Is Seidl's plan optimal for two electrons with a softened Coulomb repulsion?

On a continuous line, the unit cells from x = 0 to 5 have constant densities ρ = A 0.4, B 0.3, C 0.6, D 0.5, E 0.2. Pairs at distance d repel with w = 1/√(d² + 20.25). V is the least mean repulsion of any plan, a joint distribution of the 2 positions with density ρ.

Bounds on V are rounded outwards (lower ones down, upper ones up), and percentages come from the printed numbers. Numbers after “at least” are rounded down, and those after “within” up, as is the constant κ.

With ∫xρ = 4.8 and ∫x²ρ ≈ 14.87, the mean d² of a pair is at most 2(14.87 − 23.04/2) = 6.70, which would need a fixed centre of mass. As w is falling and convex in d², V ≥ 0.192.

The running totals of ρ are 0.4, 0.7, 1.3, 1.8, 2. Seidl's plan puts particles where they reach t and t + 1, for t uniform in (0, 1), moving linearly through
t | positions | repulsion, at the unrounded positions
0 | 0, 2.5 | 0.194
0.3 | 0.75, 3 | 0.199
0.4 | 1, 3.2 | 0.200
0.7 | 2, 3.8 | 0.206
0.8 | 2.17, 4 | 0.206
1 | 2.5, 5 | 0.194
Integrating over t gives V ≤ 0.20042735. The plan would be optimal if w were convex in d, but w is concave below d ≈ 3.18. The tangent at d = 5.73 stays under w down to 0, and using it on that stretch makes w convex and gives V ≥ 0.19029352. The two differ because neighbours come within 1.80.

A plan on cell centres becomes a continuous one, with the same distances, when all particles slide together across their cells. This one gives V ≤ 0.19779:
probability | cells | d | repulsion, rounded
0.2 | AD | 3 | 0.18490
0.2 | AE | 4 | 0.16609
0.3 | BD | 2 | 0.20307
0.3 | CC | 0 | 0.22222

For a lower bound, take any plan and round each coordinate up or down at random, independently and without bias, to a mesh of spacing h. That adds a variance of h²/6 on average, so if w″ ≤ κ the repulsion rises by at most κh²/6 for each pair. Here w″ peaks at d² = 30.375, and κ = 0.00223 suffices. Whatever the plan, each cell's weight goes equally to its ends, giving node occupations m. So for any potential u on the nodes, the rounded plan costs at least the mesh bound, Σmu + min(repulsion − Σu), minimized over all their configurations. For h = 1, with an optimal u rounded:
x = 0, 1, 2, 3, 4, 5: m = 0.2, 0.35, 0.45, 0.55, 0.35, 0.1; u = 0.0096, 0.02841, 0.04227, 0.03698, 0.01881, 0
Rounded down, Σmu is 0.057807 and the minimum is 0.137679, with particles at 1 and 3.

Finer meshes, with upper bounds from sliding plans across cells of side h (the best of which stands for V in gap/V), give
h | nodes | mesh bound | κh²/6, rounded up | V ≥ | V ≤ | gap/V | time
1 | 6 | 0.19548 | 0.00038 | 0.19510 | 0.19779 | 1.4% | 0.01 s
1/2 | 11 | 0.19655 | 0.00010 | 0.19645 | 0.19714 | 0.35% | <0.01 s
1/4 | 21 | 0.196811 | 0.000024 | 0.196787 | 0.196960 | 0.088% | 0.01 s
1/8 | 41 | 0.196877 | 0.000006 | 0.196871 | 0.196916 | 0.023% | 0.01 s
1/16 | 81 | 0.1968942 | 0.0000015 | 0.1968927 | 0.1969038 | 0.0056% | 0.03 s
1/32 | 161 | 0.19689848 | 0.00000037 | 0.19689811 | 0.19690083 | 0.0014% | 0.07 s

In the finest mesh plan, particles come as close as 0.031, and the centre of mass has variance 0.064, against 0.51 in Seidl's. A particle's mean distance to its nearest neighbour, by its cell, is (uncertified)
cell | A | B | C | D | E
Seidl's plan | 2.34 | 2.00 | 2.21 | 2.01 | 2.17
mesh plan | 3.54 | 1.94 | 0.50 | 2.53 | 3.67

The best of these bounds are 0.19689811 ≤ V ≤ 0.19690083, so Seidl's plan is too high by at least 1.7%. Changing the range in w = 1/√(d² + s), and taking the better of the mesh h = 1/16 and the bounds from Seidl's plan:
s | V ≥ | V ≤ | Seidl's plan | which is
2.25 | 0.382745 | 0.382773 | 0.382773 | within 0.0074%, but not proved optimal
6.25 | 0.30075 | 0.30079 | 0.30345 | too high by at least 0.88%
49 | 0.134749 | 0.134754 | 0.136517 | too high by at least 1.3%
182.25 | 0.072791 | 0.072793 | 0.073144 | too high by at least 0.48%